Glauber dynamics of the hard-core gas on the pyrochlore lattice

Every site of the pyrochlore lattice (each site has 6 neighbours) has a particle (●) or none (○). A configuration's weight has a factor 0 per bond with both ends occupied and 1/3 per particle. At rate 1 each site is redrawn given the rest. Bound the generator's least nonzero decay rate Δ, for all large periodic systems whose sides are multiples of 6 cells.

All bounds and ranges are rounded outwards (lower limits down, upper ones up). The percentage width comes from the printed bounds.

Dobrushin's bound. A one-site difference between two coupled copies heals at rate 1. It spreads to a neighbour no faster than its influence, the total variation by which it changes that neighbour's law. So Δ ≥ 1 − Σ influence. Throughout, outside neighbours are treated as independent, even if shared or adjacent, which only adds cases. A site's law, as one neighbour (the partner) changes, with one row for each value of its odds:
other neighbours | odds ●:○ without the partner | P(●) if the partner is ●, ○ | influence
●●●●● | 0:1 | 0, 0 | 0
○○○○○ | 1:3 | 0, 1/4 | 1/4
Here 1 − (6·1/4) is −1/2, so it fails.

Pairs. Minus the generator is a sum H of projectors hₓ = 1 − (conditional average over site x), which commute unless adjacent, so H² ≥ H + Σ{h,h′} over bonds. Also {h,h′} ≥ −c(h + h′), with c the two sites' maximal correlation given the rest. The largest distinct values:
their odds without each other | joint weights | c²
1:3, 1:3 | [[0,1], [1,3]] | 1²/(1·4·1·4) = 1/16
So the largest c equals the largest influence, and this gains nothing on Dobrushin.

Clusters. A semidefinite program shares the products in H² among the bonds and the connected sets of k sites, so that each set's Σb{h,h′} + Σah is ≥ 0 for every boundary. Then Δ ≥ 1 − Σa, summed over the sets that contain a site.
k | shapes | boundary cases | Δ ≥ (each a constant) | Δ ≥ (each a depends on the neighbours) | unknowns in the latter | seconds
2 | 1 | 2 | fails (≈ −0.50) | fails (≈ −0.50) | 1 | 0.01
3 | 2 | 10 | 0.249 | 0.249 | 7 | 0.02
4 | 3 | 26 | 0.499 | 0.499 | 16 | 0.06
5 | 5 | 89 | 0.503 | 0.503 | 42 | 0.5
Without the positive products of non-neighbours, k = 5 gives 0.498.

Upper bound. Δ ≤ ⟨H²⟩/⟨H⟩ for any test function. Take Σεₓuₓ, with u = 1, 0 on ●, ○ and ε having phases in multiples of π/3 whose differences have mean cosine −1/3 (averaging over the pattern's symmetric images gives every such bond that mean). With dₓ = hₓuₓ, the ratio is 1 + 2Σ_bonds Re(ε*ε′)⟨dd′⟩/Σ_sites |ε|²⟨d²⟩. Each average lies between its extremes over all boundary conditions of a surrounding patch:
patch | ⟨d²⟩ | ⟨dd′⟩ | Δ ≤
10 sites (0.01 s) | 0.057 to 0.167 | 0.0078 to 0.0376 | 0.907
14 sites (0.02 s) | 0.057 to 0.151 | 0.0078 to 0.0341 | 0.897
20 sites (0.4 s) | 0.057 to 0.121 | 0.0078 to 0.0275 | 0.872
Per cell, the last is 1 + (−8·0.0078)/(4·0.121). So 0.503 ≤ Δ ≤ 0.872, a width of 42% of the upper bound.